H₅⁴⁺ as a regular pentagon: a lower bound from the local energy of a combination of Slater functions

An electron moves around these fixed nuclei, with positions (x, y, z) in bohr:
  1: charge 1 at (2.38, 0, 0)
  2: charge 1 at (0.74, 2.27, 0)
  3: charge 1 at (−1.93, 1.4, 0)
  4: charge 1 at (−1.93, −1.4, 0)
  5: charge 1 at (0.74, −2.27, 0)
E is the ground-state energy. In atomic units, without the constant repulsion between the nuclei, H = −∇²/2 + V, where V is the sum over the nuclei of −(charge)/(distance from the nucleus). Write Δ for ∇².
A variational calculation with many Gaussians gives E ≈ −1.8734 (computed). The task is to prove a lower bound without a basis set.

Terms that are alike share a coefficient, and are written as sums:
  Σ is over all the nuclei
  Σ_K is over the pairs (1, 2), (1, 5), (2, 3), (3, 4) and (4, 5), 2.8 apart
Inside a sum, a is the electron's distance from the first nucleus and b from the second. So |∇a| = 1 and Δa = 2/a, and c = ∇a·∇b is the cosine of the angle between the directions to the two nuclei. Also r² = x² + y² + z².

For a positive function P, which may have cusps but no kink across a surface, the local energy of φ = P is
  W = Hφ/φ = V − ΔP/(2P).
For any state ψ, integration by parts gives ⟨ψ|H − W|ψ⟩ = ∫|∇ψ − ψ∇φ/φ|²/2 ≥ 0, so E ≥ inf W (Barta's inequality). If P is a linear combination of fixed functions, W ≥ a given bound is one linear constraint on the coefficients for each point, so the best bound comes from linear programs, and needs no integrals. Only a few constraints are active. Adding a multiple of f to P changes W at the rate ((V − W)f − Δf/2)/P. The sum of these rates, weighted by the active constraints' Lagrange multipliers, is the rate at which the best bound starts to change, so it gives the coefficient's sign. The exception is an f that outgrows P far away, as a negative coefficient would then make P negative. Limits are for ε → 0⁺. Where W diverges, the constraint is that its leading coefficient is not negative, and the rates are those of that coefficient. The rates use the printed coefficients. Multipliers and optimized values are only computed. The multipliers add up to 1, apart from those where W diverges, and negligible ones are left out. “Proved” means that P > 0 and W ≥ the bound were verified for all configurations by interval arithmetic on boxes, with 1/r as a coordinate far away, and with each pole bounded through its coefficient. Proved bounds are rounded down, and the gaps and their percentages come from the bounds and E as printed.

Far away, W tends to −k²/2 if P falls off as exp(−kr), so the bound can only approach E if k ≤ √(−2E) ≈ 1.94. Start with equal orbitals on all the nuclei, P = Σ(exp(−1.7a)). At a nucleus, W has a pole with coefficient 1.7/P minus the charge. For one nucleus of each kind:
  nucleus 1: P ≈ 1.018, coefficient 0.670
No pole is negative, and E ≥ −2.83 is proved, which leaves a gap of 0.96 to the computed E. W is lowest at (0, 0, 0), 2.4 from nuclei 1, 2, 3, 4 and 5, which is constraint (1).

Each new term comes from a scan of simple ones, with exponents and constants sized from the variational calculation. Every candidate in turn is added, with all the coefficients roughly optimized, and is set aside if that fails or makes them very large. One of the rest is picked by how close its bound comes to the computed E, with a penalty for a long formula. The other candidates shown are sampled afterwards, favouring those that gain, but leaving out any that beat it or nearly tie. Pairs of the candidates shown are tried too, though some may be skipped. A pair is kept only if it looks clearly better than those tried that include the term picked and have no tiny coefficient. The search also tries dropping a term that it added earlier. These tries are reported only when they are adopted.

Round 1. About 35 candidates are tried for a term βf, including these:
  f = Σ_K(exp(−1.5a − 1.5b)), Δf = Σ_K((−3/a − 3/b + 4.5 + 4.5c) exp(−1.5a − 1.5b)).
  f = z² exp(−3√(2 + r²)), Δf = (2 + 9r²z²/(2 + r²) + 3r²z²/((2 + r²)√(2 + r²)) − 21z²/√(2 + r²)) exp(−3√(2 + r²)).
  f = Σ_K(b² exp(−1.7a) + a² exp(−1.7b)), Δf = Σ_K((6 − 3.4b²/a + 2.89b² − 6.8bc) exp(−1.7a) + (6 − 3.4a²/b + 2.89a² − 6.8ac) exp(−1.7b)). It outgrows P far away, so β ≥ 0.
  f = Σ_K(exp(−1.7a − 0.85b) + exp(−0.85a − 1.7b)), Δf = Σ_K((−3.4/a − 1.7/b + 0.7225(5 + 4c)) exp(−1.7a − 0.85b) + (−1.7/a − 3.4/b + 0.7225(5 + 4c)) exp(−0.85a − 1.7b)).
  f = z² exp(−3√(5 + r²)), Δf = (2 + 9r²z²/(5 + r²) + 3r²z²/((5 + r²)√(5 + r²)) − 21z²/√(5 + r²)) exp(−3√(5 + r²)).
  f = Σ_K((a + b) exp(−0.85a − 0.85b)), Δf = Σ_K((2/a − 1.7(a + b)/a + 2/b − 1.7(a + b)/b − 3.4(1 + c) + 1.445(1 + c)(a + b)) exp(−0.85a − 0.85b)). It outgrows P far away, so β ≥ 0.
With all the coefficients optimized again:
  f | rate at (1) | best β | bound
  Σ_K(exp(−1.5a − 1.5b)) | −0.043 | −1.3 | −2.77
  z² exp(−3√(2 + r²)) | −0.17 | −0.11 | −2.81
  Σ_K(b² exp(−1.7a) + a² exp(−1.7b)) | −0.99 | no gain (meaning under about 1% of what is left to gain)
  Σ_K(exp(−1.7a − 0.85b) + exp(−0.85a − 1.7b)) | −0.12 | −0.48 | −2.76
  z² exp(−3√(5 + r²)) | −0.014 | −1.8 | −2.80
  Σ_K((a + b) exp(−0.85a − 0.85b)) | 3.8 | 2.2 | −2.11
Keep Σ_K((a + b) exp(−0.85a − 0.85b)), so that P = Σ(exp(−1.7a)) + β Σ_K((a + b) exp(−0.85a − 0.85b)).
With β = 2.2, E ≥ −2.11 is proved, which leaves a gap of 0.24.
At the optimum, the active constraints are:
  (1) (0, 0, 0), 2.4 from nuclei 1, 2, 3, 4 and 5: multiplier 0.94
  (2) (2.2, 0, 0), 0.18 from nucleus 1: multiplier 0.06

Round 2. About 35 candidates are tried for a term γf, including these:
  f = z² exp(−1.7√(5 + r²))/(5 + r²), Δf = (2/(5 + r²) − 11.9z²/((5 + r²)√(5 + r²)) − 14z²/(5 + r²)² + 2.89r²z²/(5 + r²)² + 8.5r²z²/((5 + r²)²√(5 + r²)) + 8r²z²/(5 + r²)³) exp(−1.7√(5 + r²)).
  f = Σ_K(b exp(−1.7a) + a exp(−1.7b)), Δf = Σ_K((2/b − 3.4b/a + 2.89b − 3.4c) exp(−1.7a) + (2/a − 3.4a/b + 2.89a − 3.4c) exp(−1.7b)).
  f = Σ_K((a − b)² exp(−0.85a − 0.85b)), Δf = Σ_K((4(a − b)/a − 1.7(a − b)²/a − 4(a − b)/b − 1.7(a − b)²/b + 4(1 − c) + 1.445(1 + c)(a − b)²) exp(−0.85a − 0.85b)).
  f = exp(−1.7√(2 + r²)), Δf = (2.89r²/(2 + r²) + 1.7r²/((2 + r²)√(2 + r²)) − 5.1/√(2 + r²)) exp(−1.7√(2 + r²)).
  f = Σ_K((a² − b²) exp(−3a) + (b² − a²) exp(−3b)), Δf = Σ_K((−18a + 6b²/a + 9a² − 9b² + 12bc) exp(−3a) + (6a²/b − 18b − 9a² + 12ac + 9b²) exp(−3b)).
With all the coefficients optimized again:
  f | rates at (1), (2) | weighted sum | best γ | bound
  z² exp(−1.7√(5 + r²))/(5 + r²) | −0.0045, −0.00025 | −0.0042 | −4.8 | −2.089
  Σ_K(b exp(−1.7a) + a exp(−1.7b)) | −0.28, 5.5 | 0.067 | no gain
  Σ_K((a − b)² exp(−0.85a − 0.85b)) | −0.120, 2.05 | 0.010 | no gain
  exp(−1.7√(2 + r²)) | 0.16, −0.030 | 0.15 | 0.53 | −2.035
  Σ_K((a² − b²) exp(−3a) + (b² − a²) exp(−3b)) | 0.078, −27 | −1.5 | −0.0074 | −2.104
Keep exp(−1.7√(2 + r²)), so that P = Σ(exp(−1.7a)) + β Σ_K((a + b) exp(−0.85a − 0.85b)) + γ exp(−1.7√(2 + r²)).
With γ = 0.5 and β = 1.7, E ≥ −2.037 is proved, which leaves a gap of 0.16.
At the optimum, the active constraints are:
  (1) (1.65, 0, 0), 0.73 from nucleus 1: multiplier 0.86
  (2) (0.8, 0, 0), 1.6 from nucleus 1: multiplier 0.14

Round 3. About 30 candidates are tried for a term δf, including these:
  f = Σ_K(exp(−0.85a − 0.85b)), Δf = Σ_K((−1.7/a − 1.7/b + 1.445(1 + c)) exp(−0.85a − 0.85b)).
  f = Σ_K(ab exp(−0.85a − 0.85b)), Δf = Σ_K((2a/b + 2b/a − 1.7a(2 + c) − 1.7b(2 + c) + 2c + 1.445ab(1 + c)) exp(−0.85a − 0.85b)). It outgrows P far away, so δ ≥ 0.
  f = z² exp(−3√(5 + r²)).
  f = z² exp(−3√(2 + r²)).
  f = Σ(exp(−1.7a)/(2 + a)), Δf = Σ((−3.4/(a(2 + a)) + 2.89/(2 + a) − 2/(a(2 + a)²) + 3.4/(2 + a)² + 2/(2 + a)³) exp(−1.7a)).
  f = Σ(exp(−3a)), Δf = Σ((9 − 6/a) exp(−3a)).
With all the coefficients optimized again:
  f | rates at (1), (2) | weighted sum | best δ | bound
  Σ_K(exp(−0.85a − 0.85b)) | 0.031, −0.011 | 0.025 | 5.1 | −1.979
  Σ_K(ab exp(−0.85a − 0.85b)) | −0.17, 0.12 | −0.13 | no gain
  z² exp(−3√(5 + r²)) | −0.00020, −0.00089 | −0.00030 | no gain
  z² exp(−3√(2 + r²)) | −0.0012, −0.0085 | −0.0022 | no gain
  Σ(exp(−1.7a)/(2 + a)) | −0.015, −0.035 | −0.018 | −0.50 | −2.026
  Σ(exp(−3a)) | −0.11, −0.035 | −0.10 | −0.11 | −2.025
Keep Σ_K(exp(−0.85a − 0.85b)), so that P = Σ(exp(−1.7a)) + β Σ_K((a + b) exp(−0.85a − 0.85b)) + γ exp(−1.7√(2 + r²)) + δ Σ_K(exp(−0.85a − 0.85b)).
With δ = 5, γ = 6 and β = 1.4, E ≥ −1.981 is proved, which leaves a gap of 0.11.

Round 4. So far k = 1.7. Try other values in P = Σ(exp(−ka)) + β Σ_K((a + b) exp(−0.5ka − 0.5kb)) + γ exp(−k√(2 + r²)) + δ Σ_K(exp(−0.5ka − 0.5kb)), optimizing the coefficients for each:
  k = 1.3: −2.049
  k = 1.5: −1.981
  k = 1.6: −1.978
  k = 1.7: −1.979
  k = 1.8: −2.001
  k = 1.9: −2.033
Keep k = 1.6, so that P = Σ(exp(−1.6a)) + β Σ_K((a + b) exp(−0.8a − 0.8b)) + γ exp(−1.6√(2 + r²)) + δ Σ_K(exp(−0.8a − 0.8b)).
With δ = 6, γ = 5 and β = 0.5, E ≥ −1.98 is proved, which leaves a gap of 0.11.
At the optimum, the active constraints are:
  (1) (1.4, 0, 0.6), 1.1 from nucleus 1: multiplier 0.93
  (2) (2.6, 0, 0), 0.22 from nucleus 1: multiplier 0.07

Round 5. About 30 candidates are tried for a term ηf, including these:
  f = Σ_K((a − b) exp(−1.6a) + (b − a) exp(−1.6b)), Δf = Σ_K((2/a − 2/b − 6.4 + 3.2b/a + 2.56a − 2.56b + 3.2c) exp(−1.6a) + (−2/a + 2/b − 6.4 + 3.2a/b − 2.56a + 2.56b + 3.2c) exp(−1.6b)).
  f = exp(−1.6√(5 + r²)), Δf = (2.56r²/(5 + r²) + 1.6r²/((5 + r²)√(5 + r²)) − 4.8/√(5 + r²)) exp(−1.6√(5 + r²)).
  f = Σ(a² exp(−1.6a)), Δf = Σ((6 − 9.6a + 2.56a²) exp(−1.6a)). It outgrows P far away, so η ≥ 0.
  f = Σ(exp(−1.6a)/(5 + a)), Δf = Σ((−3.2/(a(5 + a)) + 2.56/(5 + a) − 2/(a(5 + a)²) + 3.2/(5 + a)² + 2/(5 + a)³) exp(−1.6a)).
The rates are left out, because not all their weighted sums are reliable.
With all the coefficients optimized again:
  f | best η | bound
  Σ_K((a − b) exp(−1.6a) + (b − a) exp(−1.6b)) | no gain
  exp(−1.6√(5 + r²)) | 28 | −1.955
  Σ(a² exp(−1.6a)) | no gain
  Σ(exp(−1.6a)/(5 + a)) | 6.6 | −1.977
Keep exp(−1.6√(5 + r²)), so that P = Σ(exp(−1.6a)) + β Σ_K((a + b) exp(−0.8a − 0.8b)) + γ exp(−1.6√(2 + r²)) + δ Σ_K(exp(−0.8a − 0.8b)) + η exp(−1.6√(5 + r²)).
With η = 28, δ = 6, γ = −2.6 and β = 0.1, E ≥ −1.957 is proved, which leaves a gap of 0.084.

Round 6. The term Σ_K((a + b) exp(−0.8a − 0.8b)) now adds little, as the others alone can reach −1.957.
Drop it, so that P = Σ(exp(−1.6a)) + γ exp(−1.6√(2 + r²)) + δ Σ_K(exp(−0.8a − 0.8b)) + η exp(−1.6√(5 + r²)).
With η = 28, δ = 6.4 and γ = −2.6, E ≥ −1.959 is proved, which leaves a gap of 0.086.

Round 7. About 30 candidates are tried for a term βf, including these:
  f = Σ_K((a² − b²) exp(−3a) + (b² − a²) exp(−3b)).
  f = Σ_K((a − b) exp(−1.6a) + (b − a) exp(−1.6b)).
  f = Σ_K(exp(−0.8a − 1.6b) + exp(−1.6a − 0.8b)), Δf = Σ_K((−1.6/a − 3.2/b + 3.2 + 2.56c) exp(−0.8a − 1.6b) + (−3.2/a − 1.6/b + 3.2 + 2.56c) exp(−1.6a − 0.8b)).
  f = z² exp(−3√(5 + r²)).
With all the coefficients optimized again:
  f | best β | bound
  Σ_K((a² − b²) exp(−3a) + (b² − a²) exp(−3b)) | 0.0059 | −1.955
  Σ_K((a − b) exp(−1.6a) + (b − a) exp(−1.6b)) | 0.092 | −1.940
  Σ_K(exp(−0.8a − 1.6b) + exp(−1.6a − 0.8b)) | −0.65 | −1.951
  z² exp(−3√(5 + r²)) | −53 | −1.955
Keep Σ_K((a − b) exp(−1.6a) + (b − a) exp(−1.6b)), so that P = Σ(exp(−1.6a)) + γ exp(−1.6√(2 + r²)) + δ Σ_K(exp(−0.8a − 0.8b)) + η exp(−1.6√(5 + r²)) + β Σ_K((a − b) exp(−1.6a) + (b − a) exp(−1.6b)).
With β = 0.09, η = 16, δ = 0.6 and γ = −2.03, E ≥ −1.941 is proved, which leaves a gap of 0.068.
At the optimum, the active constraints are:
  (1) (1.38, 0, 0), 1.0 from nucleus 1: multiplier 0.95
  (2) (0, 0, 0), 2.4 from nuclei 1, 2, 3, 4 and 5: multiplier 0.03
  (3) (2.5, 0, 0), 0.12 from nucleus 1: multiplier 0.02
  (4) (2.38 + ε, 0, 0), on nucleus 1: the coefficient of 1/ε in W, multiplier 0.088

Round 8. About 30 candidates are tried for a term ζf, including these:
  f = z² exp(−1.6√(5 + r²))/(5 + r²), Δf = (2/(5 + r²) − 11.2z²/((5 + r²)√(5 + r²)) − 14z²/(5 + r²)² + 2.56r²z²/(5 + r²)² + 8r²z²/((5 + r²)²√(5 + r²)) + 8r²z²/(5 + r²)³) exp(−1.6√(5 + r²)).
  f = Σ_K((a + b) exp(−0.8a − 0.8b)), Δf = Σ_K((2/a − 1.6(a + b)/a + 2/b − 1.6(a + b)/b − 3.2(1 + c) + 1.28(1 + c)(a + b)) exp(−0.8a − 0.8b)). It outgrows P far away, so ζ ≥ 0.
  f = z² exp(−3√(5 + r²)).
  f = r² exp(−1.6√(2 + r²)), Δf = (6 + 2.56r⁴/(2 + r²) + 1.6r⁴/((2 + r²)√(2 + r²)) − 11.2r²/√(2 + r²)) exp(−1.6√(2 + r²)). It outgrows P far away, so ζ ≥ 0.
With all the coefficients optimized again:
  f | rates at (1), (2), (3), (4) | weighted sum | best ζ | bound
  z² exp(−1.6√(5 + r²))/(5 + r²) | −0.0048, −0.014, −0.00068, 0 | −0.0050 | −8.9 | −1.924
  Σ_K((a + b) exp(−0.8a − 0.8b)) | −0.048, −0.079, −3.8, −0.53 | −0.17 | no gain
  z² exp(−3√(5 + r²)) | −0.00083, −0.0030, −0.000070, 0 | −0.00088 | −47 | −1.923
  r² exp(−1.6√(2 + r²)) | −0.0049, −0.76, −0.75, −0.095 | −0.051 | no gain
Keep z² exp(−3√(5 + r²)), so that P = Σ(exp(−1.6a)) + γ exp(−1.6√(2 + r²)) + δ Σ_K(exp(−0.8a − 0.8b)) + η exp(−1.6√(5 + r²)) + β Σ_K((a − b) exp(−1.6a) + (b − a) exp(−1.6b)) + ζz² exp(−3√(5 + r²)).
With ζ = −50, β = 0.0895, η = 20.5, δ = 0.38 and γ = −3.14, E ≥ −1.924 is proved, which leaves a gap of 0.051.

In all, P = Σ(exp(−1.6a)) − 3.14 exp(−1.6√(2 + r²)) + 0.38 Σ_K(exp(−0.8a − 0.8b)) + 20.5 exp(−1.6√(5 + r²)) + 0.0895 Σ_K((a − b) exp(−1.6a) + (b − a) exp(−1.6b)) − 50z² exp(−3√(5 + r²))
gives E ≥ −1.924. The gap is 2.7% of the binding energy, −E.